A particle in a polyiamond of 18 triangles

·· ▲A ▼B ·· ·· ··
▲C ▼D ▲E ▼F ▲G ··
▼H ·· ▼I ▲J ▼K ▲L
▲M ▼N ▲O ▼P ▲Q ▼R

These equilateral triangles of side 1 are joined along their common edges. Bound the lowest eigenvalue λ₁ of the continuum −∇² with hard walls. Then enclose the next levels.

Bounds are rounded outwards (lower ones down, upper ones up), and the tabulated levels μ are rounded down. Gaps and ratios come from the printed bounds.

The area is 9√3/2, so Faber–Krahn gives λ₁ ≥ 2.331. Along the three lattice directions, chord lengths ℓ are at most (4, 3, 3) in D and P; (3, 3, 3) in G; (4, 3, 2) in E, J and Q. Each chord costs at least π²/ℓ², |∇ψ|² is 2/3 of the three squared derivatives' sum, and no triangle, listed or not, has a smaller Σ1/ℓ² than the first, so λ₁ ≥ (2π²/3)(1/16 + 1/9 + 1/9) ≥ 1.873.

Crouzeix–Raviart functions are linear on each triangle and match only at edge midpoints. Their lowest level μ obeys μu = 16u − 4s, where s sums u over the other edges of an edge's two triangles. By Collatz–Wielandt, the largest s/u for any positive u on the 19 inner edges bounds μ from below:

edge | u | s | s/u ≤
AB | 9 | 27 | 3.000
AD | 27 | 9 + 27 + 47 = 83 | 3.075
CD | 27 | 27 + 9 + 47 = 83 | 3.075
CH | 9 | 27 | 3.000
DE | 47 | 27 + 27 + 41 + 50 = 145 | 3.086
EF | 41 | 47 + 50 + 30 = 127 | 3.098
EI | 50 | 47 + 41 + 67 = 155 | 3.100
FG | 30 | 41 + 52 = 93 | 3.100
GK | 52 | 30 + 80 + 51 = 161 | 3.097
IJ | 67 | 50 + 80 + 78 = 208 | 3.105
JK | 80 | 52 + 67 + 78 + 51 = 248 | 3.100
JP | 78 | 67 + 80 + 47 + 48 = 242 | 3.103
KL | 51 | 52 + 80 + 25 = 157 | 3.079
LR | 25 | 51 + 24 = 75 | 3.000
MN | 6 | 18 | 3.000
NO | 18 | 6 + 47 = 53 | 2.945
OP | 47 | 78 + 18 + 48 = 144 | 3.064
PQ | 48 | 78 + 47 + 24 = 149 | 3.105
QR | 24 | 25 + 48 = 73 | 3.042

So μ ≥ 16 − 4×208/67 = 240/67, from IJ. Liu's bound 1/λ₁ ≤ 1/μ + (0.1893h)² allows for what such functions miss on triangles of side h. With h = 1 it gives λ₁ ≥ 3.174. From above, take a continuous piecewise linear ψ with these values on the lattice with h = 1/2, where dots lie on the wall:

         ·   ·   ·
       ·   0   ·
     ·   2   ·   ·   ·
   ·   2   5   9   9   ·
 ·   0   ·  10  17  13   ·
   ·   ·   ·  14  20  13   ·
     ·   ·   ·  15  17   9   ·
   ·   0   1   6  10   8   ·
 ·   ·   ·   ·   ·   ·   ·

With Σψ² = 2314 and Σψψ′ = 5151 over neighbouring pairs, λ₁ ≤ 32(6942 − 5151)/(6942 + 5151) ≤ 4.740. On finer meshes, the same two methods give:

h | edges | μ | lower | upper | gap/upper | time
1/2 | 92 | 4.020 | 3.880 | 4.730 | 18% | 10 ms
1/4 | 400 | 4.173 | 4.134 | 4.418 | 6.4% | 20 ms
1/8 | 1664 | 4.232008 | 4.222 | 4.322 | 2.3% | 40 ms
1/16 | 6784 | 4.255 | 4.252 | 4.291 | 0.91% | 0.5 s (also bounding λ₂ to λ₉)

The finest mesh also proves λ₂ ≥ ρ = 7.48. For a normalized trial state u of energy Λ < ρ and a field σ with div σ = −Λu, let η² = ∫|σ − ∇u|². Lehmann–Goerisch gives 1/λ₁ ≤ 1/Λ + ρη²/(Λ²(ρ − Λ)).

degree | triangles | η² | lower | upper Λ | gap/upper | time
2 | 72 | 0.064 | 4.17 | 4.32 | 3.5% | 10 ms
4 | 72 | 0.0158 | 4.244 | 4.281 | 0.86% | 20 ms
2 | 156, graded | 0.012 | 4.254 | 4.282 | 0.65% | 20 ms
4 | 240, graded | 7.6×10⁻⁵ | 4.27097 | 4.271152 | 0.0043% | 50 ms

With λ₆ ≥ 16.4 and five trial states of degree 4, the matrix form of the same bound gives:

level | Liu, h = 1/16 | lower | upper | upper over λ₁'s
2 | 7.480 | 7.54054 | 7.54155 | 1.77
3 | 10.40 | 10.4866 | 10.4887 | 2.46
4 | 12.29 | 12.3885 | 12.3914 | 2.90
5 | 15.75 | 15.8076 | 15.8114 | 3.70